Does a stack of four dielectric layers reflect at every angle up to 60°?

An infinite stack of period 1 has thicknesses d = 0.3, 0.2, 0.3 and 0.2 and permittivities ε = 5, 2.5, 8 and 2.5. Let ν be the period over the vacuum wavelength, and λ = (2πν)². Light that has angle θ in vacuum obeys −(p u′)′ = λ w u, with p = 1 and w = ε − sin²θ for TE waves, or p = 1/ε and w = 1 − sin²θ/ε for TM waves. The first gap runs from ν₁ to ν₂. Is any frequency in it for both polarizations and all θ ≤ 60°?

Bounds are rounded outwards (lower ones down, upper ones up). Percentages come from the printed numbers.

As θ grows w falls, so by min–max every edge rises, and only ν₂ at 0° and ν₁ at 60° matter. At 0° the two polarizations have the same bands, so start there with TE. The edges are the two lowest antiperiodic eigenvalues λⱼ = 1/xⱼ, and by Hadamard's theorem the period's transfer matrix has (2 + tr T)/4 = Π(1 − λxⱼ). A layer with r = d/p, m = wd and φ² = λrm multiplies (u, pu′) by [[cos φ, r sin φ/φ], [−λm sin φ/φ, cos φ]]. The running product T is a power series with exact rational coefficients, shown here cut short and rounded:

through layer | r | m | T₁₁ | T₁₂ | T₂₁ | T₂₂
1 | 0.3 | 1.5 | 1 − 0.225λ + 0.0084375λ² | 0.3 − 0.0225λ | −1.5λ + 0.1125λ² | 1 − 0.225λ + 0.0084375λ²
2 | 0.2 | 0.5 | 1 − 0.575λ + 0.047604λ² | 0.5 − 0.085833λ | −2λ + 0.30833λ² | 1 − 0.425λ + 0.033854λ²
3 | 0.3 | 2.4 | 1 − 1.535λ + 0.44070λ² | 0.8 − 0.42933λ | −4.4λ + 2.6963λ² | 1 − 1.985λ + 0.55845λ²
4 | 0.2 | 0.5 | 1 − 2.465λ + 1.0718λ² | 1 − 0.86967λ | −4.9λ + 3.6922λ² | 1 − 2.435λ + 0.87945λ²

The full, unrounded product has
(2 + tr T)/4 ≈ 1 − 1.225 λ + 0.48781458 λ² − 0.076270544 λ³ + 0.0063452370 λ⁴ − 0.00032743600 λ⁵ + …

The xⱼ are the Green's operator's eigenvalues, all positive, and Newton's identities give its traces sₙ = Σ xⱼⁿ:
s₁ = Σr Σm/4 = 1×4.9/4 = 1.225
s₂ ≈ 1.225 s₁ − 0.48781458 × 2 ≈ 0.52499584
s₃ ≈ 1.225 s₂ − 0.48781458 s₁ + 0.076270544 × 3 ≈ 0.27435868
s₄ ≈ 1.225 s₃ − 0.48781458 s₂ + 0.076270544 s₁ − 0.0063452370 × 4 ≈ 0.14803923
s₅ ≈ 1.225 s₄ − 0.48781458 s₃ + 0.076270544 s₂ − 0.0063452370 s₁ + 0.00032743600 × 5 ≈ 0.081417875

Since x₁ ≤ s₁, ν₁ ≥ 0.143 (Lyapunov, Krein). The ratio sₙ/sₙ₋₁ bounds x₁ from below, being a weighted mean of the xⱼ. Likewise the roots of (s₃ − xs₂)(s₅ − xs₄) = (s₄ − xs₃)² are Ritz values, and bound x₁ and x₂ from below. From these s₂ to s₅, x² − 0.8696125x + 0.1724709 ≈ 0, so x₁ ≥ 0.56359 and x₂ ≥ 0.306. Each leaves less of s₅ for the other: x₁⁵ + x₂⁵ ≤ s₅, with x₂ ≤ x₁, gives x₁ ≤ 0.60150 and x₂ ≤ 0.477. The exact traces confirm all four. Without rounding, in terms of ν = 1/(2π√x), and ending at other traces, against a true gap of about 0.037383 (uncertified, from the roots of 2 + tr T):

last trace | ν₁ | ν₂ | share of the gap proved
1 | ≥ 0.143 | ≥ 0.203 | none
2 | [0.186, 0.244] | ≥ 0.222 | none
3 | [0.197, 0.221] | ≥ 0.223 | 5.35%
4 | [0.202, 0.217] | [0.225, 0.583] | 21.4%
5 | [0.2052, 0.2121] | [0.230, 0.288] | 47.9%
6 | [0.2076, 0.2088] | [0.2407, 0.2504] | 85.3%
7 | [0.20809, 0.20821] | [0.2447, 0.2462] | 97.6%
8 | [0.208140, 0.208151] | [0.24542, 0.24561] | 99.7%
9 | [0.2081444, 0.2081455] | [0.245515, 0.245538] | 99.96%

For TM at 60°:

through layer | r | m | T₁₁ | T₁₂ | T₂₁ | T₂₂
1 | 1.5 | 0.255 | 1 − 0.19125λ + 0.0060961λ² | 1.5 − 0.095625λ | −0.255λ + 0.016256λ² | 1 − 0.19125λ + 0.0060961λ²
2 | 0.5 | 0.14 | 1 − 0.35375λ + 0.022610λ² | 2 − 0.24958λ | −0.395λ + 0.053590λ² | 1 − 0.43625λ + 0.028832λ²
3 | 2.4 | 0.271875 | 1 − 1.628λ + 0.38747λ² | 4.4 − 2.2101λ | −0.666875λ + 0.30820λ² | 1 − 1.3063λ + 0.31589λ²
4 | 0.5 | 0.14 | 1 − 1.9964λ + 0.60264λ² | 4.9 − 3.0230λ | −0.806875λ + 0.56109λ² | 1 − 1.9573λ + 0.67841λ²

The full, unrounded product has
(2 + tr T)/4 ≈ 1 − 0.9884219 λ + 0.3202631 λ² − 0.04113203 λ³ + 0.002819501 λ⁴ − 0.0001200329 λ⁵ + …

s₁ = Σr Σm/4 = 4.9×0.806875/4 = 0.988421875
s₂ ≈ 0.9884219 s₁ − 0.3202631 × 2 ≈ 0.3364516
s₃ ≈ 0.9884219 s₂ − 0.3202631 s₁ + 0.04113203 × 3 ≈ 0.1393972
s₄ ≈ 0.9884219 s₃ − 0.3202631 s₂ + 0.04113203 s₁ − 0.002819501 × 4 ≈ 0.05940801
s₅ ≈ 0.9884219 s₄ − 0.3202631 s₃ + 0.04113203 s₂ − 0.002819501 s₁ + 0.0001200329 × 5 ≈ 0.02572864

From these s₂ to s₅, x² − 0.674284x + 0.102794 ≈ 0, so x₁ ≥ 0.44140 and x₂ ≥ 0.232. Then x₁ ≤ 0.47840 and x₂ ≤ 0.390. The exact traces confirm all four. Without rounding, in terms of ν = 1/(2π√x), and ending at other traces, against a true gap of about 0.03619:

last trace | ν₁ | ν₂ | share of the gap proved
1 | ≥ 0.160 | ≥ 0.226 | none
2 | [0.208, 0.273] | ≥ 0.248 | none
3 | [0.221, 0.248] | ≥ 0.248 | none
4 | [0.226, 0.244] | [0.251, 0.693] | 19.3%
5 | [0.2301, 0.2396] | [0.254, 0.330] | 39.8%
6 | [0.2335, 0.2356] | [0.264, 0.278] | 78.5%
7 | [0.23435, 0.23457] | [0.2696, 0.2715] | 96.8%
8 | [0.234442, 0.234463] | [0.27050, 0.27074] | 99.6%
9 | [0.2344505, 0.2344525] | [0.270619, 0.270650] | 99.9%

So ν₁ at 60° lies in [0.2344505, 0.2344525] for TM, and nine traces likewise put it in [0.22283, 0.22284] for TE, against [0.245515, 0.245538] for ν₂ at 0°. Hence 0.2344525 < ν < 0.245515 is in the gap throughout, which is 30% of the gap proved at 0°.